Casimir bounds for Mn₅ as a square pyramid

All 5 sites are Mn²⁺ (s = 5/2). H = Σ J Sᵢ·Sⱼ over 8 bonds (model values, cm⁻¹):
J = 2 on 1–5, 2–5, 3–5, 4–5
J = 1 on 1–2, 1–4, 2–3, 3–4
Bound E₀, the lowest of its 7776 energies, by splitting H into solvable pieces.

Bounds are rounded outwards (lower ones down, upper ones up). Gaps come from the printed bounds.

If H is a sum of pieces, E₀ is at least the sum of their lowest eigenvalues. S(A) sums the spins on the sites A, so S(A)² = Σ s(s+1) + 2Σ Sᵢ·Sⱼ. Two such spins of sizes a and b, coupled to c (written a ⊗ b → c), have S(A)·S(B) = [c(c+1) − a(a+1) − b(b+1)]/2. Images are under the 8 symmetries generated by (2 4) and (1 2)(3 4).

Minimizing each bond, E₀ ≥ −4×(5/2)×(5/2 + 1) − 4×2×(5/2)×(5/2 + 1) = −105. That would need S₅·S(1,2,3,4) = −4×8.75 = −35, below its minimum −27.5.

A star is a site with some of its neighbours. A linear program shares the couplings among stars:
  1.5 S₅·S(1,2,3,4) ≥ −1.5×(5/2)×(10 + 1) = −41.25
  0.5 S₁·S(2,4,5) ≥ −0.5×(5/2)×(15/2 + 1) = −10.625; likewise S₂·S(1,3,5), S₃·S(2,4,5) and S₄·S(1,3,5)
Pairs in several pieces get their full J: 2×0.5 = 1 on 1–2; 1.5 + 0.5 = 2 on 1–5 (and pairs equivalent by symmetry). So E₀ ≥ −41.25 − 4×10.625 = −83.75. No weights do better: ⟨Sᵢ·Sⱼ⟩ = −7.1875 on 1–2, 1–4, 2–3, 3–4; −6.875 on 1–5, 2–5, 3–5, 4–5 obeys all such inequalities at this energy. But it makes S(1,2,5)² = 26.25 + 2×(−7.1875 − 2×6.875) = −15.625, below its minimum 0.75.

Adding triangles:
  0.5 S(1,2,5)² ≥ 0.5×(1/2)×(3/2) = 0.375; likewise S(1,4,5)², S(2,3,5)² and S(3,4,5)²
Pairs in several pieces get their full J: 2×1 = 2 on 1–5 (and pairs equivalent by symmetry). Subtract the squares' s(s+1) terms, 6×8.75 = 52.5. So E₀ ≥ 4×0.375 − 52.5 = −51. Bicliques such as S(1,3)·S(2,4,5) gain nothing.

S(A)², S(B)² and S(A)·S(B) commute, so mixed pieces are solvable too, bonded or not:
  2 S₅·S(1,2,3,4) + 0.5 S(1,2,3,4)² is least at 5/2 ⊗ 5 → 5/2: 2×(−15) + 0.5×30 = −15
  −S₁·S₃ ≥ −(5/2)×(5/2) = −6.25; likewise S₂·S₄
Pairs in several pieces get their full J: 1 − 1 = 0 on 1–3 (and pairs equivalent by symmetry). Subtract the squares' s(s+1) terms, 2×8.75 = 17.5. So E₀ ≥ −15 − 2×6.25 − 17.5 = −45.

Any state's mean energy bounds E₀ from above. A collinear state with 2, 4 down frustrates 1–5, 3–5 and gives −2×12.5 − 4×6.25 + 2×12.5 = −25. In a coupled state Sᵢ acts as gᵢS(A) (projection theorem), with g = 1 at first. Joining A to B adds the energy K times the product S(A)·S(B), where K = Σ J gᵢgⱼ over the bonds between them:
  Align S(1,3) to 5: g = 1/2.
  Align S(2,4) to 5: g = 1/2.
  S(1,3) with S(2,4), 5 ⊗ 5 → 4: product (20 − 30 − 30)/2 = −20, K = 4×1×(1/2)×(1/2) = 1, energy −20; g scales by 1/2 and 1/2.
  S(1,2,3,4) with S₅, 4 ⊗ 5/2 → 3/2: product (3.75 − 20 − 8.75)/2 = −12.5, K = 4×2×(1/4) = 2, energy −25.
So E₀ ≤ −20 − 25 = −45, with S = 3/2.

method | certified E₀ | relative gap to −45.000
8 bonds | ≥ −105.000 | 133%
+ 27 stars | ≥ −83.750 | 86%
+ 4 triangles | ≥ −51.000 | 13%
+ 7 bicliques | ≥ −51.000 | 13%
3 pieces as above | ≥ −45.000 | 0
SDP, ⟨O†O⟩ ≥ 0 for O linear in the spins (3 moments, <0.1 s) | ≥ −52.501 | 17%
SDP, O quadratic (16 moments, <0.1 s) | ≥ −45.126 | 0.28%
collinear | ≤ −25.000 | 44%
coupled | ≤ −45.000 | 0

The bounds meet: E₀ = −45 cm⁻¹ exactly, and the coupled state minimizes every piece of the last split at once.